A particle in a dodecomino

· · · A ·
· · B C ·
D E F G H
I J K · ·
· L · · ·

A to L are unit squares. Bound the lowest eigenvalue λ of the continuum −∇² in the lettered region, with ψ = 0 on its walls. Then bound the probabilities of some well-occupied squares.

Bounds, including those on probabilities, are rounded outwards (lower ones down, upper ones up). Gaps and the probabilities' ranges come from the printed bounds.

Enlarging the region lowers λ, so the enclosing 5×5 box gives λ ≥ π²(1/25 + 1/25) ≥ 0.7895. Rounding it into a disc of the same area 12 also lowers it (Faber–Krahn), so λ ≥ 2.4048²π/12 ≥ 1.514. Along a wall-to-wall chord of length ℓ, the kinetic energy is at least π²/ℓ² per unit probability. Summed over the axis-parallel chords through a point, 1/ℓ² is 1/25 + 1/9 = 34/225 in E, F and G; 1/9 + 1/9 = 2/9 in J and K; 1/25 + 1/4 = 29/100 in D; 1/9 + 1/4 = 13/36 in B, C and I; 1/25 + 1 = 26/25 in H; 1/9 + 1 = 10/9 in A and L. So λ ≥ 34π²/225 ≥ 1.491.

The inscribed 3×2 rectangle DEFIJK gives λ ≤ 13π²/36 ≤ 3.565. A better trial state mixes the normalized ground states of three rectangles, each extended by zero: u₁ on DEFIJK (3×2, level 3.565), u₂ on BCFG (2×2, level 4.935) and u₃ on EJL (1×3, level 10.97). Where they overlap, (∫uᵢuⱼ, ∫∇uᵢ·∇uⱼ) is (0.0593, −0.353) for u₁u₂; (0.580, 1.28) for u₁u₃. These are rounded to the safe side, and ψ = 10u₁ + 3u₂ + u₃ has ∫ψ² ≥ 125.158 and ∫|∇ψ|² ≤ 416.305, so λ ≤ 3.327.

Hersch's method gives each shared edge its own number p, and adds p∫ψ² over that edge to the energy on one side and −p∫ψ² on the other, which changes nothing in total. Each square then separates into intervals with these Robin coefficients at their ends (∞ at walls), and λ is at least the lowest square's level. The table gives each interval's two coefficients and its ground state, with rounded constants and coordinates measured within the square, and adds up the exact levels, each rounded down.

square | x ends: ground state | y ends: ground state | level ≥
A | (∞, ∞): sin(πx) | (−2.7, ∞): sinh(2.67(1−y)) | 9.869 − 7.153 = 2.716
B | (∞, 0.1): sin(1.63x) | (−1, ∞): (1−y) | 2.663
C | (−0.1, ∞): sin(1.50(1−x)) | (−0.6, 2.7): sin(0.529(1−y) + 0.19) | 2.263 + 0.280 = 2.543
D | (∞, −0.7): sin(0.921x) | (−0.3, ∞): sin(1.35(1−y)) | 0.847 + 1.829 = 2.676
E | (0.7, −0.4): sin(0.135x + 0.19) | (0.1, ∞): sin(1.63(1−y)) | 0.018 + 2.663 = 2.681
F | (0.4, 1.1): cos(1.12x − 0.34) | (0.5, 1): cos(1.14y − 0.41) | 1.253 + 1.291 = 2.544
G | (−1.1, 2.7): sinh(0.955(1−x) + 0.37) | (∞, 0.6): sin(1.88y) | −0.912 + 3.533 = 2.621
H | (−2.7, ∞): sinh(2.67(1−x)) | (∞, ∞): sin(πy) | −7.153 + 9.869 = 2.716
I | (∞, −1.1): sinh(0.553x) | (∞, 0.3): sin(1.74y) | −0.307 + 3.032 = 2.725
J | (1.1, 0.5): cos(1.16x − 0.76) | (2.7, −0.1): sin(1.09y + 0.39) | 1.353 + 1.198 = 2.551
K | (−0.5, ∞): sin(1.17(1−x)) | (∞, −0.5): sin(1.17y) | 1.358 + 1.358 = 2.716
L | (∞, ∞): sin(πx) | (∞, −2.7): sinh(2.67y) | 9.869 − 7.153 = 2.716

Hence λ ≥ 2.543, set by C. Subdividing tightens this. Each row below uses the optimal p on its grid for the lower bound, and Rayleigh–Ritz with piecewise biquadratic functions for the upper one. Graded parts grow as 1:3:5:… from both ends.

parts per side | numbers p | functions | lower | upper | gap/upper | time
1 | 14 | 29 | 2.614 | 3.029 | 14% | 9 ms
2 equal | 76 | 153 | 2.779 | 2.993 | 7.2% | 20 ms
4 equal | 344 | 689 | 2.879 | 2.977 | 3.3% | 40 ms
8 equal | 1456 | 2913 | 2.928 | 2.971 | 1.4% | 0.2 s
8 graded | 1456 | 2913 | 2.943 | 2.967 | 0.81% | 0.1 s
16 graded | 5984 | 11969 | 2.9595 | 2.9660 | 0.22% | 0.7 s

The certificate's 2.543 closes 71% of the gap between Faber–Krahn's 1.514 and the upper bound 2.9660.

Add a potential ±v where the ground state has probability P. As a trial state it gives λ(±v) ≤ λ ± vP, so with λ ≤ 2.9660, Hersch's lower bounds on λ(+v) and λ(−v) confine P.

place | v | λ(+v) ≥ | λ(−v) ≥ | proved range of P | best trial state
J | 0.5 | 3.0737 | 2.8193 | 21.5% to 29.4% | 25.5%
E | 1 | 3.1517 | 2.7177 | 18.5% to 24.9% | 21.8%
F | 0.5 | 3.0537 | 2.8399 | 17.5% to 25.3% | 21.2%
K | 1 | 3.0465 | 2.8456 | 8.0% to 12.1% | 10.0%